The one-dimensional soft-Coulomb model of H₄

Four electrons on a continuous line repel by w(r) = 1/√(r² + 1), in atomic units. Fixed nuclei of charges 1, 1, 1 and 1 at x = −2.25, −0.75, 0.75 and 2.25 attract each with v(x) = −1/√((x + 2.25)² + 1) − 1/√((x + 0.75)² + 1) − 1/√((x − 0.75)² + 1) − 1/√((x − 2.25)² + 1). E is the lowest singlet, and E′ the lowest triplet. Nuclear repulsion is not included.

Bounds, including those on v and orbital energies, are rounded outwards (lower ones down, upper ones up). Gaps come from the printed numbers.

Cutting the line at ±16 with Neumann conditions can only lower E, and v ≥ −0.253 outside. With one, two, three or four electrons out there, their repulsion dropped and the rest bounded as below, the energy is at least −4.851 − 0.253 = −5.104, −3.887 − 2 × 0.253 = −4.393, −2.250 − 3 × 0.253 = −3.009 or −4 × 0.253 = −1.012. So a lower bound for |x| < 16 holds on the whole line, up to −5.104.

At the nuclei, v(0.75) = −1/√10 − 1/√3.25 − 1 − 1/√3.25 = −2.426 and v(2.25) = −1/√21.25 − 1/√10 − 1/√3.25 − 1 = −2.088. Inside the cuts, orbitals 1 to 6 have energies of at least −2.250, −1.855, −1.437, −1.048, −0.761, −0.581. Dropping w gives E ≥ −2 × 2.250 − 2 × 1.855 = −8.210.

A preliminary trial state gives E ≤ −5.33. Bazley's inequality w ≥ P[P(w + c)⁻¹P]⁻¹P − c holds for any projection P and shift c > 0. If P keeps the orbital products with energy under the cutoff −5.33 + 6c, all others stay at or above −5.33, and a finite matrix gives the bound. Projected singly, the pairs in the orbitals (1,1,2,2), even or odd under exchange, would trade means for harmonic means:
pair | number | ⟨w⟩ | 1/⟨1/(w + 0.02)⟩ − 0.02
(1,1) even | 1 | 0.674 | 0.585
(1,2) odd | 3 | 0.549 − 0.135 ≈ 0.414 | 0.367
(1,2) even | 1 | 0.549 + 0.135 ≈ 0.684 | 0.596
(2,2) even | 1 | 0.537 | 0.401
First order is about −8.210 + 0.674 + 3 × 0.414 + 0.684 + 0.537 ≈ −5.073. The cutoff −5.21 keeps 169 singlets and gives −5.358. The best trial state's main configurations in the first eight orbitals have these uncertified weights.
orbitals | energy | in that matrix's lowest state | in the best trial state
(1,1,2,2) | −2 × 2.250 − 2 × 1.855 = −8.210 | 0.6893 | 0.6821
(1,1,2,4) | −2 × 2.250 − 1.855 − 1.048 = −7.403 | 0.1612 | 0.1642
(1,2,2,3) | −2.250 − 2 × 1.855 − 1.437 = −7.397 | 0.1052 | 0.1056
(1,1,3,3) | −2 × 2.250 − 2 × 1.437 = −7.374 | 0.0223 | 0.0230
(1,2,3,4) | −2.250 − 1.855 − 1.437 − 1.048 = −6.590 | 0.0044 | 0.0047
(1,1,2,6) | −2 × 2.250 − 1.855 − 0.581 = −6.936 | 0.0032 | 0.0033
(1,2,2,5) | −2.250 − 2 × 1.855 − 0.761 = −6.721 | 0.0028 | 0.0029
all others | – | 0.0116 | 0.0142

Rayleigh–Ritz with walls at ±16 gives upper bounds, and gaps are relative to w's effect, 2.87.
c | cutoff | Neumann states | lower | upper | gap | time
0.02 | −5.21 | 169 | −5.358 | −5.341 | 0.59% | 0.11 s
0.15 | −4.43 | 477 | −5.3497 | −5.3430 | 0.23% | 0.27 s
0.3 | −3.53 | 1300 | −5.3465 | −5.3436 | 0.10% | 1.1 s
So −5.3465 ≤ E ≤ −5.3436. Removing electrons in turn (the least spin is lowest, by Lieb–Mattis) leaves H₄⁺ in [−4.8496, −4.8479], costing 0.4940 to 0.4986, then H₄²⁺ in [−3.88673, −3.88672], costing 0.96117 to 0.96288, then H₄³⁺ in [−2.24904, −2.24903], costing 1.63768 to 1.63770.

The same method encloses the other state.
state | bound without w (inside the cuts) | main orbitals and weight | lower | upper | minus E
lowest triplet | −7.792 | (1,1,2,3), 65% | −5.1560 | −5.1509 | [0.1876, 0.1956]

Moving the four nuclei gives:
spacings | nuclear repulsion | that plus E | E′ − E
0.5, 0.5, 0.5 | 3w(0.5) + 2w(1) + w(1.5) = 4.6522 | [−1.8386, −1.8297] | [0.1229, 0.1958]
1, 1, 1 | 3w(1) + 2w(2) + w(3) = 3.3320 | [−2.5849, −2.5780] | [0.2020, 0.2319]
1.5, 1.5, 1.5 | 3w(1.5) + 2w(3) + w(4.5) = 2.51349 | [−2.8331, −2.8301] | [0.1876, 0.1956]
2, 2, 2 | 3w(2) + 2w(4) + w(6) = 1.9911 | [−2.8713, −2.8664] | [0.1278, 0.1402]
3, 3, 3 | 3w(3) + 2w(6) + w(9) = 1.3879 | [−2.7772, −2.7723] | [0.0444, 0.0552]
So along this path the total has a local minimum between (1.5, 1.5, 1.5) and (3, 3, 3).